The best order of 5 unequal line charges in a linear harmonic trap

5 classical particles move on the x axis: 2 of kind A (charge q = 1, trap energy x²), 1 of kind B (charge q = 1, trap energy 2x²), 1 of kind C (charge q = 3, trap energy 1.5x²) and 1 of kind D (charge q = 3, trap energy 2x²). A pair at distance r adds −qq′ ln r. Find the order in the ground state, and enclose its energy E₀.

Bounds, including the cost of other orders, are rounded outwards (lower ones down, upper ones up), and the closest rival's energy down and its slack up. Percentages come from the printed bounds.

Clusters first. Write each trap energy as kx²/2. The k total 15, so Lagrange's identity bounds the trap energy below by Σ_pairs kk′r²/30, and each pair can be minimized alone.
pair | number | energy | best r | minimum
AA | 1 | (2/15)r² − ln r | 1.936 | −0.1609
AB | 2 | (4/15)r² − ln r | 1.369 | 0.1857
AC | 2 | (1/5)r² − 3 ln r | 2.739 | −1.5224
AD | 2 | (4/15)r² − 3 ln r | 2.372 | −1.0908
BC | 1 | (2/5)r² − 3 ln r | 1.936 | −0.4826
BD | 1 | (8/15)r² − 3 ln r | 1.677 | −0.0511
CD | 1 | (2/5)r² − 9 ln r | 3.354 | −6.3917
So E₀ ≥ −11.95. The sum of a triple's three such pair energies has the minimum (certified as below) ABA 0.295 (×1), AAC −2.747 (×1), AAD −1.793 (×1), ABC −1.762 (×2), ABD −0.857 (×2), CAD −8.418 (×2), CBD −6.906 (×1). Each pair lies in 3 triples, and dividing the total by 3 gives E₀ ≥ −11.08. The 5 clusters of 4, divided by 3, give −9.92.

In a fixed order each pair energy is convex in x′ − x, so it lies above its tangent at trial positions, a constant force qq′/r. The particles then decouple. With G the net force on one from the others, minimizing kx²/2 − Gx gives E ≥ E_trial − Σ (kx − G)²/(2k) for that whole order. Take CABAD at −2.23, −0.73, −0.07, 0.55, 1.83. For each later particle, a row gives the distance, the pair energy and the force on that particle.
C₁ | 1.5, −1.2164, 2 | 2.16, −2.31032, 1.389 | 2.78, −3.06735, 1.079 | 4.06, −12.61065, 2.217
A₂ | 0.66, 0.41552, 1.515 | 1.28, −0.24686, 0.781 | 2.56, −2.82002, 1.172
B₃ | 0.62, 0.47804, 1.613 | 1.9, −1.92556, 1.579
A₄ | 1.28, −0.74058, 2.344
particle | G | kx | slack
C₁ | −6.685 | −6.69 | 4.2×10⁻⁶
A₂ | −1.468 | −1.46 | 1.6×10⁻⁵
B₃ | −0.288 | −0.28 | 8.0×10⁻⁶
A₄ | 1.129 | 1.1 | 0.00021
D₅ | 7.312 | 7.32 | 8.0×10⁻⁶
The rows' pair energies sum to −19.20472 − 2.65136 − 1.44752 − 0.74058, and the trap adds 15.00235. The minimum for CABAD is therefore in [−9.0421, −9.0418].

trial for CABAD | lower | upper | gap/(Σ_pairs qq′)
equal spacing 1 from −2.1, matched to the equilibrium | −11.6 | −8.0 | 12%
equilibrium rounded to 0.1 | −9.13 | −9.01 | 0.40%
equilibrium rounded to 0.01 | −9.04210 | −9.04184 | 0.00087%
equilibrium rounded to 0.001 | −9.0419074 | −9.0419058 | 5.3×10⁻⁶%
Here Σ_pairs qq′ = 30. Measured from the final upper bound, the cluster bounds leave 9.7%, 6.8% and 2.9%.

The closest rival, CAABD, taken at −2.3, −0.8, −0.2, 0.4, 1.8, has the unbalanced forces 0.165, −0.054, 0.329, −0.132, −0.208, so it can't go below its energy less its slack, −8.822 − 0.040 = −8.862. Certifying all 30 orders (up to reflection) at their equilibria, in interval arithmetic, took 0.04 s. The table has the lowest 14 and the highest two.
rank | order | spacings | E, at least
1 | CABAD | 1.50, 0.66, 0.62, 1.28 | −9.0419064
2 | CAABD | 1.48, 0.63, 0.56, 1.38 | −8.834
3 | CBAAD | 1.64, 0.54, 0.61, 1.26 | −8.651
4 | ADBAC | 1.08, 1.13, 0.68, 1.51 | −7.62
5 | ADABC | 1.06, 1.10, 0.55, 1.65 | −7.22
6 | AADBC | 0.70, 1.01, 0.97, 1.68 | −6.50
7 | AABDC | 0.72, 0.74, 0.95, 1.97 | −6.40
8 | ACBAD | 0.99, 1.23, 0.64, 1.28 | −6.20
9 | ACABD | 0.98, 1.19, 0.57, 1.39 | −5.97
10 | ABDAC | 0.92, 0.80, 1.07, 1.50 | −5.51
11 | ABADC | 0.90, 0.46, 0.99, 1.96 | −5.43
12 | ACBDA | 0.99, 1.26, 1.16, 1.07 | −4.73
13 | AACBD | 0.68, 0.96, 1.01, 1.42 | −4.56
14 | BDAAC | 0.70, 1.04, 0.64, 1.48 | −4.46
29 | ADCAB | 1.03, 1.59, 0.87, 0.39 | 0.14
30 | AACDB | 0.67, 0.94, 1.56, 0.69 | 0.15
The first equilibrium's energy is at most −9.0419063. So −9.0419064 ≤ E₀ ≤ −9.0419063, and the ground state is CABAD. Any inequivalent order costs at least 0.20 more, about 0.67% of Σ_pairs qq′.